Kerr modes with frequency doubling on a single bond

The a are boson annihilation operators, with no limit on the numbers n = a†a. Enclose the lowest eigenvalue E₀ of
  (a) H = −2a₁†a₁ + a₂†a₂ + 2a₁†²a₁² + a₂†²a₂² − (12a₁ + 12a₂ + 4a₂†²a₁ + h.c.)
  (b) H = 4a₁†a₁ + 4a₂†a₂ + a₁†²a₁² + a₂†²a₂² − (6a₁ + 6a₂ + 2a₂†²a₁ + h.c.)
  (c) H = −4a₁†a₁ − 4a₂†a₂ + a₁†²a₁² + a₂†²a₂² − (3a₁ + 3a₂ + a₂†²a₁ + h.c.)
  (d) H = a₁†a₁ + a₂†a₂ + 2a₁†²a₁² + 2a₂†²a₂² − (4a₁ + 4a₂ + 6a₂†²a₁ + h.c.)

(a) With |A|² = A†A, put each term that changes the n's into a square:
  (2/3)|6a₁ − a₂²|² = 24a₁†a₁ + (2/3)a₂†²a₂² − (4a₂†²a₁ + h.c.)
  4|−3 + a₁|² = 36 + 4a₁†a₁ − (12a₁ + h.c.)
  (6/5)|−5 + 2a₂|² = 30 + (24/5)a₂†a₂ − (12a₂ + h.c.)
Since a†²a² = n(n − 1), what is left is −66 and a function of each whole number n:
  2n₁(n₁ − 1) − 30n₁ ≥ −128, at n₁ = 8
  (1/3)n₂(n₂ − 1) − (19/5)n₂ ≥ −64/5, at n₂ = 6
The squares are nonnegative, so adding all this gives E₀ ≥ −1034/5 = −206.8.

For an upper bound, take coherent states with α = (2.5, 3.5), which replace each a and a† by its α. Then ⟨H⟩ = −2·6.25 + 12.25 + 2·39.0625 + 150.0625 − 24·2.5 − 24·3.5 − 8·30.625 = −161.0625.

Hence −206.8 ≤ E₀ ≤ −161.0625, a gap of 28% of the trial energy's depth below the vacuum (at 0). Numerically (uncertified) E₀ ≈ −167.3707, so the lower bound has 86% of the slack.

(b) Take
  |2a₁ − a₂²|² = 4a₁†a₁ + a₂†²a₂² − (2a₂†²a₁ + h.c.)
  |−3 + 2a₁|² = 9 + 4a₁†a₁ − (6a₁ + h.c.)
  |−3 + 2a₂|² = 9 + 4a₂†a₂ − (6a₂ + h.c.)
What is left is −18 and
  n₁(n₁ − 1) − 4n₁ ≥ −6, at n₁ = 2
  nothing on site 2
So E₀ ≥ −24.

For an upper bound, take coherent states with α = (1.4, 1.6). Then ⟨H⟩ = 4·1.96 + 4·2.56 + 3.8416 + 6.5536 − 12·1.4 − 12·1.6 − 4·3.584 = −21.8608.

Hence −24 ≤ E₀ ≤ −21.8608, a gap of 9.8% of the trial energy's depth below the vacuum (at 0). Numerically E₀ ≈ −22.2945, so the lower bound has 80% of the slack.

(c) Take
  (1/2)|2a₁ − a₂²|² = 2a₁†a₁ + (1/2)a₂†²a₂² − (a₂†²a₁ + h.c.)
  (3/2)|−2 + a₁|² = 6 + (3/2)a₁†a₁ − (3a₁ + h.c.)
  (3/10)|−5 + 2a₂|² = 15/2 + (6/5)a₂†a₂ − (3a₂ + h.c.)
What is left is −27/2 and
  n₁(n₁ − 1) − (15/2)n₁ ≥ −18, at n₁ = 4
  (1/2)n₂(n₂ − 1) − (26/5)n₂ ≥ −81/5, at n₂ = 6
So E₀ ≥ −477/10 = −47.7.

For an upper bound, take coherent states with α = (2, 2). Then ⟨H⟩ = −4·4 − 4·4 + 16 + 16 − 6·2 − 6·2 − 2·8 = −40.

Hence −47.7 ≤ E₀ ≤ −40, a gap of 19% of the trial energy's depth below the vacuum (at 0). Numerically E₀ ≈ −43.1342, so the lower bound has 59% of the slack.

(d) Take
  2|3a₁ − a₂²|² = 18a₁†a₁ + 2a₂†²a₂² − (6a₂†²a₁ + h.c.)
  2|−2 + a₁|² = 8 + 2a₁†a₁ − (4a₁ + h.c.)
  |−4 + a₂|² = 16 + a₂†a₂ − (4a₂ + h.c.)
What is left is −24 and
  2n₁(n₁ − 1) − 19n₁ ≥ −55, at n₁ = 5
  nothing on site 2
So E₀ ≥ −79.

For an upper bound, take coherent states with α = (2.2, 2.6). Then ⟨H⟩ = 4.84 + 6.76 + 2·23.4256 + 2·45.6976 − 8·2.2 − 8·2.6 − 12·14.872 = −67.0176.

Hence −79 ≤ E₀ ≤ −67.0176, a gap of 18% of the trial energy's depth below the vacuum (at 0). Numerically E₀ ≈ −71.9120, so the lower bound has 59% of the slack.